Cutting a 12-site piece of the triangular lattice into fragments: lower bounds in the Hubbard model

The sites, with one orbital each, lie on a triangular grid:

 1   2
   3   4   5   6
 7           8   9
  10  11  12

The 16 nearest-neighbour bonds are 1–2–3–4–5–6, 8–9, 10–11–12, 1–3, 2–4, 3–7, 5–8, 6–8, 6–9, 7–10 and 8–12. The Hamiltonian is H = −t Σ hᵢⱼ + U Σ nᵢ↑nᵢ↓, where hᵢⱼ = Σσ (c†ᵢσ cⱼσ + h.c.) hops along a bond. Here t = 1 and U = 8, so energies are in units of t.

We bound E₀, the lowest energy of this finite lattice model with 10 electrons, using interacting pieces of at most six sites.

Bounds are rounded outwards (lower ones down, upper ones up). Gaps and percentages come from the printed numbers.

From above, the best determinant found, which breaks spin symmetry with |n↑ − n↓| up to 0.93, gives −6.639 and a Lanczos vector of spin 0 over 627,264 determinants gives E₀ ≤ −8.773, with a hopping energy of −11.7. For a lower bound, put xᵢ = nᵢ − 1 and qᵢ = xᵢ²/2. Since Σxᵢ = −2, the on-site terms equal 8Σqᵢ − 8, and any multiple μ(Σxᵢ + 2) can be subtracted. If H is cut into pieces, E₀ is at least the sum of their lowest eigenvalues, each taken over all electron numbers N and spins S (Anderson's bound).

Start with the bonds. Each term is shared equally among those of the 16 pieces that contain it. Here μ = −3.6, which leaves a constant of −0.8. Like pieces share a row.

piece | how many | N, S | energy ≥
−h₁₂ + 4q₁ + (8/3)q₂ + 1.8x₁ + 1.2x₂ | 2 | 2, 0 | −0.953
−h₁₃ + 4q₁ + 2q₃ + 1.8x₁ + 0.9x₃ | 4 | 2, 0 | −1.042
−h₂₃ + (8/3)q₂ + 2q₃ + 1.2x₂ + 0.9x₃ | 4 | 2, 0 | −1.156
−h₂₄ + (8/3)(q₂ + q₄) + 1.2(x₂ + x₄) | 3 | 2, 0 | −1.071
−h₇,₁₀ + 4(q₇ + q₁₀) + 1.8(x₇ + x₁₀) | 3 | 2, 0 | −0.829

So E₀ ≥ −0.8 − 2×0.953 − 4×1.042 − 4×1.156 − 3×1.071 − 3×0.829 = −17.198. The pieces' ground states disagree: ⟨q₇⟩ is 0.073 in {7, 10} but 0.111 in {3, 7} (the symmetry-averaged trial state has 0.067). Moving a little of a term to the piece where it contributes the higher energy raises the sum.

The next table tunes the shares, then adds a free-electron piece that spans the whole graph (its minimum is −Σ|one-electron levels|), and then lets overlapping pieces trade terms Sᵢ·Sⱼ, xᵢxⱼ and longer hops that cancel in the sum. Each entry has its own tuned μ. A piece that lies inside a larger one is dropped.

pieces | how many | sites in each | equal | tuned | free piece | trades | gap/hopping energy | seconds
bonds | 16 | 2 | −16.995 | −16.695 | −13.630 | −13.630 | 42% | 0.8
stars (a site and its neighbours) | 8 | 3–5 | −10.870 | −9.740 | −9.740 | −9.659 | 7.6% | 1.4
connected triples | 22 | 3 | −13.457 | −12.031 | −11.795 | −11.187 | 21% | 2.2
connected sets of four | 29 | 4 | −12.645 | −10.010 | −10.010 | −9.787 | 8.7% | 7.8
bonds with all their neighbours | 8 | 4–6 | −10.369 | −9.211 | −9.211 | −9.119 | 3.0% | 20

For the bonds with all their neighbours, the three steps remove 73%, 0% and 6% of the equal shares' gap.

Here is a whole certificate on the bonds with all their neighbours, with the shares from the column “tuned” rounded. Here μ = −2.5, which leaves a constant of −3. Three pieces are left with no terms. Copies are images under the symmetry (1↔9, 2↔6, 3↔8, 4↔5, 7↔12, 10↔11). A piece's slack is its mean in the symmetry-averaged trial state less its bound.

piece | copies | N, S | energy ≥ | slack
−0.95(h₁₂ + h₂₄) − 0.85h₁₃ − 0.8h₂₃ − 0.9h₃₄ − 0.7h₃₇ − 0.5h₄₅ + 7.3q₁ + 7.2q₂ + 6.35q₃ + 6.8q₄ + 1.1q₅ + 1.45q₇ + 2.35x₁ + 2.25x₂ + 1.9x₃ + 1.85x₄ + 0.65x₅ + 0.25x₇ | 2 | 5, 1/2 | −2.148 | 0.133
−0.05(h₁₂ + h₂₄) − 0.15(h₁₃ + h₇,₁₀) − 0.2h₂₃ − 0.1h₃₄ − 0.3h₃₇ + 0.7q₁ + 0.8q₂ + 1.65q₃ + 0.1q₄ + 2.15q₇ + 0.45q₁₀ + 0.15(x₁ + x₁₀) + 0.25x₂ + 0.6x₃ + 0.5x₇ | 2 | 5, 1/2 | −0.415 | 0.044
−0.85(h₇,₁₀ + h₁₁,₁₂) − h₁₀,₁₁ + 4.4(q₇ + q₁₂) + 7.55(q₁₀ + q₁₁) + 1.75(x₇ + x₁₂) + 2.35(x₁₀ + x₁₁) | 1 | 4, 0 | −1.103 | 0.103

So E₀ ≥ −3 − 2×2.148 − 2×0.415 − 1.103 = −9.229. The slacks of all copies add up to 0.457, which is this certificate's gap up to rounding, and 58% of that lies in the piece on {1, 2, 3, 4, 5, 7} and its image. The best entry in the table of all the cuts gives −9.119 ≤ E₀ ≤ −8.773.